Hydrogen in a spherical cavity: local-energy bounds

In atomic units, H = −½∇² − 1/r acts in the 3D continuum region r < 4, with ψ = 0 at r = 4. Bound E, the second level with ℓ = 1, from both sides. Levels are counted within that sector.

Bounds, including intermediate ones, are rounded outwards (lower ones down, upper ones up). Gaps and shortfalls come from the printed numbers.

Removing the wall at r = 4 lowers every level, to the Coulomb level n = 1 + 2 = 3, so E ≥ −1²/(2·3²) ≥ −0.05556. A share 0.26 of the kinetic energy holds −1/r above its level n = 2, −0.125/0.26. The other 0.74 sees the empty cavity, whose second level exceeds 1.864, so E ≥ 0.74·1.864 − 0.125/0.26 ≥ 0.8985. The tangent 1/r ≤ (5/8)/r² + 2/5 turns the empty cavity's Bessel order 3/2 into 1. That function's second positive zero exceeds 7.015, so E ≥ 7.015²/32 − 2/5 ≥ 1.137.

Put r = 4x and write the radial function as r f(x). On 0 < x < 1,
  Hf = [−x f″ − 4f′ − 8f]/(32x).
The boundary condition is f(1) = 0. Any such f with one simple node and a bounded local energy e = Hf/f is the second eigenfunction of H − e, with eigenvalue 0, so E lies between the extremes of e. The node is put at x = 6/11. For e to stay finite, f needs f′(0) = −2f(0) (the cusp), f″(1) = −4f′(1) and f″(6/11) = −(22/3)f′(6/11).

The simplest choice is f = 86832 − 173664x − 300924x² + 972186x³ − 798479x⁴ + 214049x⁵ = (1 − x)(6 − 11x)(14472 + 12060x − 42516x² + 19459x³). Then e = (183273 − 109558x − 38918x²)/(115776 + 96480x − 340128x² + 155672x³), which is least near x = 0.48 and greatest at x = 0, so 1.205 ≤ E ≤ 1.583.

Degree 7 allows:
  f = (1 − x)(6 − 11x)(504 + 420x − 964x² − 763x³ + 1368x⁴ − 440x⁵) = 3024 − 6048x − 7380x² + 16430x³ + 10575x⁴ − 34289x⁵ + 22528x⁶ − 4840x⁷,
  f′ = −6048 − 14760x + 49290x² + 42300x³ − 171445x⁴ + 135168x⁵ − 33880x⁶,
  f″ = −14760 + 98580x + 126900x² − 685780x³ + 675840x⁴ − 203280x⁵,
  32x·Hf = 122184x − 236700x² − 427540x³ + 1286960x⁴ − 942200x⁵ + 158576x⁶ + 38720x⁷,
  e = (5091 + 4562x − 14222x² + 4964x³ + 880x⁴)/(4032 + 3360x − 7712x² − 6104x³ + 10944x⁴ − 3520x⁵).
Expand both polynomials in x^j(1 − x)^(5 − j):
j | numerator | denominator | ratio
0 | 5091 | 4032 | 1.263
1 | 30017 | 23520 | 1.276
2 | 54936 | 46048 | 1.193
3 | 40580 | 31240 | 1.299
4 | 11845 | 9200 | 1.288
5 | 1275 | 1000 | 1.275
The denominators are positive, so f has no other zero and e is a weighted mean of the ratios. Rows 2 and 3 prove 1.193 ≤ E ≤ 1.299. Subdivision sharpens that to 1.246 ≤ E ≤ 1.282, with e least near x = 0.39.

The next level in the sector is Δ ≈ 1.77 higher. Polynomials that share a numerical solution's node, near x = 0.5436, are fitted to flatten e about its energy. Checked exactly, they give:
degree | lower | upper | gap/Δ | seconds
7 | 1.255 | 1.269 | 0.0079 | 0.01
9 | 1.26140 | 1.26164 | 1.4e-4 | 0.02
11 | 1.2615173 | 1.2615254 | 4.6e-6 | 0.02
13 | 1.26152114 | 1.26152130 | 9.0e-8 | 0.04

At E ≈ 1.2615 the eigenfunction's series begins 1 − 2x − 2.44x² + 5.57x³ + 1.92x⁴ − 6.00x⁵, and f/3024 begins 1 − 2x − 2.44x² + 5.43x³ + 3.50x⁴ − 11.3x⁵. The printed f of degree 7 has ⟨r⟩ ≈ 2.137, against 2.142 for the eigenfunction (both uncertified). Its bounds are 0.020 Δ apart, while its mean energy is only 2.0e-5 Δ below E (from unrounded values). With the node held at 6/11, the fit of degree 13 gives only 1.246 ≤ E ≤ 1.278, a gap of 0.018 Δ. The comparison bounds fall short of the best upper bound by 0.74 Δ (free atom), 0.21 Δ (shared kinetic energy) and 0.070 Δ (inverse-square tangent).

Local-energy bounds on the same level with ∂ψ/∂r = −σψ at r = 4:
σ | lower | upper
0 | 0.5505 | 0.5506
0.2 | 0.6073 | 0.6074
2 | 0.9507 | 0.9508
∞ (ψ = 0) | 1.2615 | 1.2616